A Landau-level droplet of ten spin-polarized fermions at L = 55 with Coulomb repulsion: bounds from smaller clusters

Ten spin-polarized fermions in the plane are restricted to one Landau level, with orbitals of angular momentum 0, 1, 2, … and total angular momentum L = 55, which leaves 42 states. A pair of relative angular momentum m (odd) has the energy V_m = (2m − 1)!!/(2m)!!, which is 1/r in the lowest level, scaled. Bound the least interaction energy E.

Bounds are rounded outwards (lower ones down, upper ones up), the certificate's constant down, and the first term of each S(x) up. Gaps come from the printed numbers.

The energy is Σ V_m n_m, where n_m ≥ 0 is the mean number of pairs with that m, so conditions on the n_m bound it from below. The m of the 45 pairs sum to 10/2 times the part of L that isn't in the centre of mass, so Σ m n_m ≤ 10·55/2 = 275, a mean m ≤ 55/9. The optimum, on the convex hull of V_m, is n₅ = 20 and n₇ = 25, with V₅ = 63/256 and V₇ = 429/2048, so E ≥ 20·(63/256) + 25·(429/2048) → 10.15.

The guiding-centre structure factor at wave number √x is a mean square. Averaged over directions, that says S(x) = 5 exp(x/2) + Σ n_m L_m(x) ≥ 0, with Laguerre's L_m. With the first term rounded up, that optimum has S(0.6) ≈ 6.75 + 20·(−0.534) + 25·(−0.504) ≈ −16.5. Imposing it at 19 points up to x = 5 gives 12.46, at n₁ ≈ 6.51, n₃ ≈ 17.17, n₇ ≈ 8.80, n₉ ≈ 1.81 and n₁₃ ≈ 10.69 (rounded afterwards). The rounded certificate is V_m ≥ 0.4624 − 0.0238 m + 0.212 L_m(0.6) + 0.0158 L_m(1.5) + 0.0162 L_m(2) for m = 1, 3, …, 55, so E ≥ 45·0.4624 − 0.0238·275 − 0.212·6.75 − 0.0158·10.59 − 0.0162·13.6 ≥ 12.44. The unrounded certificate, which isn't printed, proves the stronger 12.46.

Clusters give another bound. Let e_k(M) be the least energy of k particles with angular momentum M. Any k of the ten have the same energy per pair as the whole, and a mean internal M ≤ 55(k − 1)/9, so the lower convex hull of e_k over all M ≤ 55 bounds that energy. Only M near the mean are listed, but the hull also takes in the others, bounded by diagonalization or by the hull for k − 1.
k = 3, mean M ≤ 110/9: for M = 8 to 17, e₃ ≥ 0.9651, 0.8085, 0.8085, 0.7785, 0.6986, 0.6986, 0.6823, 0.6234, 0.6234, 0.6117. The hull rests on M = 12 and 15, so E ≥ (45/3)·[(25/27)·0.6986 + (2/27)·0.6234] ≥ 10.39.
k = 4, mean M ≤ 55/3: for M = 14 to 23, e₄ ≥ 1.6933, 1.6933, 1.6519, 1.6131, 1.4733, 1.4733, 1.4423, 1.4038, 1.3289, 1.3289. The hull rests on M = 18 and 22, so E ≥ (45/6)·[(11/12)·1.4733 + (1/12)·1.3289] ≥ 10.95.
k = 5, mean M ≤ 220/9: for M = 20 to 29, e₅ ≥ 2.8624, 2.8624, 2.7417, 2.7221, 2.6774, 2.5357, 2.5227, 2.4924, 2.4533, 2.4124. The hull rests on M = 20 and 25, so E ≥ (45/10)·[(1/9)·2.8624 + (8/9)·2.5357] ≥ 11.57.

From above, the best single configuration, in the orbitals 1, 2, 3, 4, 5, 6, 7, 8, 9, 10, has n₁, n₃, …, n₁₅ ≈ 10.62, 7.53, 6.57, 6.15, 4.98, 3.67, 2.56, 1.65 and, from all its unrounded n_m, E ≤ 12.92. Diagonalization gives 10.60, 7.42, 6.64, 6.23, 4.96, 3.67, 2.56, 1.65 and E ≤ 12.91.
bound | largest matrix | E ≥ | gap/12.91 | time
pairs | 1 | 10.15 | 21% | –
pairs and S(x) | 1 | 12.46 | 3.5% | 30 ms
k = 3 | 24 | 10.39 | 20% | 20 ms
k = 4 | 136 | 10.95 | 15% | 50 ms
k = 5 | 480 | 11.57 | 10% | 0.3 s

For L = 52 to 57, the best of these methods, rerun at each L, put E in [12.81, 13.27], [12.70, 13.14], [12.58, 13.02], [12.46, 12.91], [12.34, 12.90], [12.22, 12.76].